A two-dimensional exciton on an ionized acceptor in a trap: bounding the mean square distance of particle 2 from particle 3 from both sides by a moment bootstrap

Particles 1 and 2 move in the xy plane with masses 1 and 1 and charges −1 and 1, around a fixed particle 3 of charge −1. The distances of 1 and 2 from 3 are a and b, and from each other u. Throughout, ∇² stands for Σ∇ᵢ²/mᵢ and ∇f·∇g for Σ∇ᵢf·∇ᵢg/mᵢ, summed over the moving particles. Harmonic traps of frequencies 2 and 0.5 pull 1 and 2 towards 3. E is the ground-state energy. In units with ħ = 1, in which the Coulomb energy of unit charges at unit distance is 1,
  H = −∇²/2 + V, with V = 1/a − 1/b − 1/u + 2a² + b²/8.
Take it as known from a trial state that E ≤ 0.1106. The trial state's other means are not bounds, however. The task is to bound the mean square distance of particle 2 from particle 3 in the exact state, without a basis set.

The configurations are |a − b| ≤ u ≤ a + b. The cosines of the triangle's angles at 1, 2 and 3 are c₁ = (a² + u² − b²)/(2au), c₂ = (b² + u² − a²)/(2bu) and c = (a² + b² − u²)/(2ab). The lowest state is unique and has no nodes, so it is a function of a, b and u. With Δ = ∇²,
  |∇a|² = 1, |∇b|² = 1, |∇u|² = 2, ∇a·∇b = 0, ∇a·∇u = c₁, ∇b·∇u = c₂, Δa = 1/a, Δb = 1/b, Δu = 2/u.
The quantity to bound is the mean of O = b². In the trial state, which comes from a large variational calculation, this mean is about 0.294 (computed).

Let ψ be the lowest state, ⟨X⟩ the mean of X with weight |ψ|², and g = ∇ ln ψ. For any function f, ⟨f(H − E)⟩ = 0, which after integrating by parts reads
  ⟨f|g|²/2 + f(V − E) − Δf/4⟩ = 0.
For any vector field Y, integrating by parts gives
  ⟨Y·g + div Y/2⟩ = 0,
where div(h∇v) = ∇h·∇v + hΔv. Here Y and ∇f must stay bounded near the charges, have no jumps, and grow at most like a power, so that no boundary term is left. The bootstrap keeps a few of these identities, forgets that they come from a wave function, and allows any probability distribution of the configuration and of g that satisfies them. The bound is the most extreme mean of any allowed distribution. An identity that this distribution already satisfies can't improve it alone. One that it violates may not either, if other distributions tie with it. To prove a bound, add the identities with multipliers, so that f and Y become sums, and κ multiplies the virial theorem, ⟨|g|²/2 − V′/2⟩ = 0, where V′ is the derivative of V with respect to a dilation, which multiplies each term by its degree in length. Completing the square in g gives
  ⟨f(V − E) − κV′/2 − Δf/4 + div Y/2 − |Y|²/(2(f + κ))⟩ ≤ 0, provided that f ≥ 0 and f + κ ≥ 0.
As f ≥ 0, this stays true with E raised to 0.1106. Call the function in these brackets U. Then if O + U ≥ C everywhere, ⟨O⟩ ≥ C, and if O − U ≤ C everywhere, ⟨O⟩ ≤ C. “Proved” means that this was verified rigorously for all configurations by Bernstein subdivision. Proved bounds are rounded outwards. Limits are for ε → 0⁺, and a vanishing probability can still add to a mean that is large there. The distributions are rounded, so they meet even the kept identities only to within about 3% of their terms.

Each round scans a list of 26 simple identities (29 for the upper bound) for single additions, taking each f with its matching Y. It also looks for groups, by adding all the identities up to some degree and, if they gain, dropping the least useful in turn. It sets aside additions that gain too little, are numerically doubtful, or would bring more than 8 new identities or 18 in all. Of the rest it keeps the one with the largest estimate of ln(old gap/new gap)/(n + 1), even if another has a better bound. Here n is the number of identities added, and the gap is to the trial state's mean of O. Any other additions shown are picked afterwards, and only if their bounds are worse and don't nearly tie. The tests on the distributions also come afterwards, and play no part in the choice.

First the lower bound. Start with (1), (2), (3) and (4):
  (1) f = 1: ⟨|g|²⟩/2 + ⟨1/a⟩ − ⟨1/b⟩ − ⟨1/u⟩ + 2⟨a²⟩ + ⟨b²⟩/8 − E = 0.
  (2) Y = ∇a: ⟨∇a·g⟩ + ⟨1/a⟩/2 = 0.
  (3) Y = ∇b: ⟨∇b·g⟩ + ⟨1/b⟩/2 = 0.
  (4) Y = ∇u: ⟨∇u·g⟩ + ⟨1/u⟩ = 0.
With f = 0.001 and Y = 0.005∇b + 0.001∇u, ⟨O⟩ ≥ 0 is proved.

Round 1. Some of the candidate identities:
  (5) Y = b∇b: ⟨b∇b·g⟩ + 1 = 0.
  (6) The virial theorem, from ⟨[H, G]⟩ = 0 for the generator G of dilations: ⟨|g|²⟩/2 + ⟨1/a⟩/2 − ⟨1/b⟩/2 − ⟨1/u⟩/2 − 2⟨a²⟩ − ⟨b²⟩/8 = 0.
  (7) Y = u∇u: ⟨u∇u·g⟩ + 2 = 0.
  (8) Y = b∇u: ⟨b∇u·g⟩ + ⟨b/u⟩ + ⟨c₂⟩/2 = 0.
  (9) f = a: ⟨a|g|²⟩/2 − ⟨1/a⟩/4 + 1 − ⟨a/b⟩ − ⟨a/u⟩ + 2⟨a³⟩ + ⟨ab²⟩/8 − E⟨a⟩ = 0.
  (10) Y = a∇a: ⟨a∇a·g⟩ + 1 = 0.
  (11) Y = a∇b: ⟨a∇b·g⟩ + ⟨a/b⟩/2 = 0.
  (12) f = u: ⟨u|g|²⟩/2 − ⟨1/u⟩/2 − 1 + ⟨u/a⟩ − ⟨u/b⟩ + 2⟨a²u⟩ + ⟨b²u⟩/8 − E⟨u⟩ = 0.
  (13) Y = u∇a: ⟨u∇a·g⟩ + ⟨u/a⟩/2 + ⟨c₁⟩/2 = 0.
  (14) Y = u∇b: ⟨u∇b·g⟩ + ⟨u/b⟩/2 + ⟨c₂⟩/2 = 0.
Adding identities to those kept so far would give (computed):
  (5): ⟨O⟩ ≥ 0.035
  (6): ⟨O⟩ ≥ 0.013
  (5), (6), (7), (8), (9), (10) and (11): ⟨O⟩ ≥ 0.125
  (7), (12), (13) and (14): ⟨O⟩ ≥ 0.022
  (14): no gain (meaning under about 1% of what is left to gain)
Keep (5), (6), (7), (8), (9), (10) and (11). Leaving one of them out would give, for example (computed):
  (5), (7), (8), (9), (10) and (11) alone: ⟨O⟩ ≥ 0.092
  (5), (6), (7), (8), (9) and (10) alone: ⟨O⟩ ≥ 0.089
With f = 0.019 + 0.04a, Y = (0.14a − 0.04)∇a + (0.07 + 0.08a + 0.22b)∇b + (0.035 + 0.04b − 0.03u)∇u and κ = 0.03, ⟨O⟩ ≥ 0.118 is proved.
The allowed distribution with the smallest ⟨O⟩ is about this one (computed), which no wave function has:
  probability 0.837 at a = 0.977, b = 0.304, u = 1.009 (87° apart as seen from 3), with g = −1.1∇a − 2.44∇b − 0.19∇u
  probability 0.1 at a = 0.13, b = 0.55, u = 0.42 (in line on the same side of 3), with g = 0.4∇a − 3.72∇b − 0.82∇u
  probability 0.063 at a = 0.425, b = 0.501, u = 0.076 (in line on the same side of 3), with g = −0.3∇a − 3.25∇b − 0.8∇u
  probability 1.3ε at a = 1.2 + ε, b = ε, u = 1.2 (particle 2 at 3, in line on the same side of 3), with g = −1.32∇a − 1.71∇b + 0.01∇u
  probability 1.1ε² at a = ε + ε², b = ε², u = ε (both at 3, in line on the same side of 3), with g = 0.816∇a − 1.43∇b − 0.714∇u
  probability 0.69ε² at a = ε, b = ε + ε², u = ε² (both at 3, in line on the same side of 3), with g = 0.816∇a − 1.43∇b − 0.714∇u

Round 2. Some of the candidate identities, tested on this distribution with E = 0.1106:
  (13) as above.
    Here the left side is −1.03 + 0.60 + 0.32 ≈ −0.11.
  (15) Y = a²∇a: ⟨a²∇a·g⟩ + 3⟨a⟩/2 = 0.
    Here the left side is −1.02 + 1.29 ≈ 0.27.
  (16) Y = a∇u: ⟨a∇u·g⟩ + ⟨a/u⟩ + ⟨c₁⟩/2 = 0.
    Here the left side is −1.87 + 1.19 + 0.32 ≈ −0.36.
Adding identities to those kept so far would give (computed):
  (13): no gain
  (15): ⟨O⟩ ≥ 0.167
  (16): ⟨O⟩ ≥ 0.129
Keep (15). With f = 0.021 + 0.15a, Y = (−0.027 + 0.05a + 0.3a²)∇a + (0.122 + 0.3a + 0.24b)∇b + (0.061 + 0.15b − 0.04u)∇u and κ = 0.08, ⟨O⟩ ≥ 0.163 is proved.
One more round was tried, but did not end in a better proved bound.

Now the upper bound. Start with (1), (2), (3) and (4).
With f = 8 and Y = 16∇b + 8∇u, ⟨O⟩ ≤ 22 is proved.
The allowed distribution with the largest ⟨O⟩ is about this one (computed), which no wave function has:
  probability 0.9 at a = 0.63, b = 2.4, u = 3.03 (in line on opposite sides of 3), with g = −2∇b − ∇u
  probability 0.1 at a = 0.63, b = 2.93, u = 2.3 (in line on the same side of 3), with g = −2∇b − ∇u
  probability 16ε² at a = ε, b = 1/ε + ε, u = 1/ε (particle 1 at 3, particle 2 far away, in line on the same side of 3), with g = −2∇b − ∇u
  probability 5.6ε at a = 1 + ε, b = ε, u = 1 (particle 2 at 3, in line on the same side of 3), with g = −2∇b − ∇u
  probability 3.7ε at a = 1, b = 1 + ε, u = ε (particles 1 and 2 together), with g = −2∇b − ∇u

Round 1. Some of the candidate identities, tested on this distribution with E = 0.1106:
  (8) as above.
    Here the left side is −9.81 + 4.54 + 0.50 ≈ −4.77.
  (17) f = b: ⟨b|g|²⟩/2 − ⟨1/b⟩/4 − 1 + ⟨b/a⟩ − ⟨b/u⟩ + 2⟨a²b⟩ + ⟨b³⟩/8 − E⟨b⟩ = 0.
    Here the left side tends to +∞.
  (16) as above.
    Here the left side is −2.52 + 3.91 + 0.40 ≈ 1.79.
  (6) as above.
    Here the left side is 5.00 + 0.79 − 3.00 − 2.02 − 0.79 − 2.76 ≈ −2.78.
  (13) as above.
    Here the left side is −2.5 + 10.3 + 0.4 ≈ 8.2.
  (18) f = ab: ⟨ab|g|²⟩/2 − ⟨a/b⟩/4 − ⟨b/a⟩/4 − ⟨a⟩ − ⟨ab/u⟩ + ⟨b⟩ + 2⟨a³b⟩ + ⟨ab³⟩/8 − E⟨ab⟩ = 0.
    Here the left side is 7.73 − 1.46 − 4.97 − 0.63 − 4.23 + 2.45 + 1.23 + 3.18 − 0.17 ≈ 3.13.
  (19) Y = ab∇a: ⟨ab∇a·g⟩ + ⟨b⟩ = 0.
    Here the left side is −1.18 + 2.45 ≈ 1.27.
  (20) Y = ab∇b: ⟨ab∇b·g⟩ + ⟨a⟩ = 0.
    Here the left side is −4.64 + 0.63 ≈ −4.01.
  (21) Y = ab∇u: ⟨ab∇u·g⟩ + ⟨ab/u⟩ + ⟨ac₂⟩/2 + ⟨bc₁⟩/2 = 0.
    Here the left side is −6.18 + 4.23 + 0.32 + 0.93 ≈ −0.70.
Adding identities to those kept so far would give (computed):
  (8) and (17): ⟨O⟩ ≤ 2.5
  (16): no gain
  (6): ⟨O⟩ ≤ 17.9
  (13): no gain
  (18), (19), (20) and (21): no gain
Keep (8) and (17). Leaving one of them out would give, for example (computed):
  (8) alone: no gain
  (17) alone: no gain
With f = 0.1 + 1.13b and Y = −0.004∇a + 0.93∇b + (0.1 + 1.13b)∇u, ⟨O⟩ ≤ 2.6 is proved.

Round 2. Some of the candidate identities:
  (22) f = b²: ⟨b²|g|²⟩/2 − 1 + ⟨b²/a⟩ − ⟨b²/u⟩ − ⟨b⟩ + 2⟨a²b²⟩ + ⟨b⁴⟩/8 − E⟨b²⟩ = 0.
  (23) Y = b²∇a: ⟨b²∇a·g⟩ + ⟨b²/a⟩/2 = 0.
  (24) Y = b²∇u: ⟨b²∇u·g⟩ + ⟨b²/u⟩ + ⟨bc₂⟩ = 0.
  (25) Y = b²∇b: ⟨b²∇b·g⟩ + 3⟨b⟩/2 = 0.
Adding identities to those kept so far would give (computed):
  (5): ⟨O⟩ ≤ 2.44
  (22), (23), (24) and (25): ⟨O⟩ ≤ 0.82
  (6): ⟨O⟩ ≤ 2.19
  (14): no gain
Keep (22), (23), (24) and (25). Leaving one of them out would give, for example (computed):
  (22), (23) and (24) alone: ⟨O⟩ ≤ 0.94
  (22), (23) and (25) alone: ⟨O⟩ ≤ 2.24
With f = 0.06 − 0.2b + b² and Y = (0.04b² − 0.09)∇a + (0.05 + 0.7b²)∇b + (0.1 − 0.2b + b²)∇u, ⟨O⟩ ≤ 0.87 is proved.

Round 3. Adding identities to those kept so far would give (computed):
  (14): no gain
  (19): ⟨O⟩ ≤ 0.64
  (6): ⟨O⟩ ≤ 0.80
  (11): no gain
  (7), (12), (13) and (14): ⟨O⟩ ≤ 0.78
Keep (19). With f = 0.118 − 0.2b + 0.8b² and Y = (−0.12 + 0.8ab − 0.23b²)∇a + (0.17 + 0.55b²)∇b + (0.12 − 0.2b + 0.8b²)∇u, ⟨O⟩ ≤ 0.66 is proved.

Round 4. Some of the candidate identities:
  (26) Y = b∇a: ⟨b∇a·g⟩ + ⟨b/a⟩/2 = 0.
Adding identities to those kept so far would give (computed):
  (5), (7) and (26): ⟨O⟩ ≤ 0.53
  (6): ⟨O⟩ ≤ 0.64
  (5): ⟨O⟩ ≤ 0.61
Keep (5), (7) and (26). Leaving one of them out would give, for example (computed):
  (5) and (7) alone: ⟨O⟩ ≤ 0.58
  (7) and (26) alone: ⟨O⟩ ≤ 0.58
With f = 0.064 + 0.19b + 0.44b² and Y = (−0.008 − 0.4b + 1.1ab − 0.1b²)∇a + (0.225 + 0.5b − 0.01b²)∇b + (0.067 + 0.2b − 0.07u + 0.44b²)∇u, ⟨O⟩ ≤ 0.54 is proved.

Together, 0.163 ≤ ⟨O⟩ ≤ 0.54.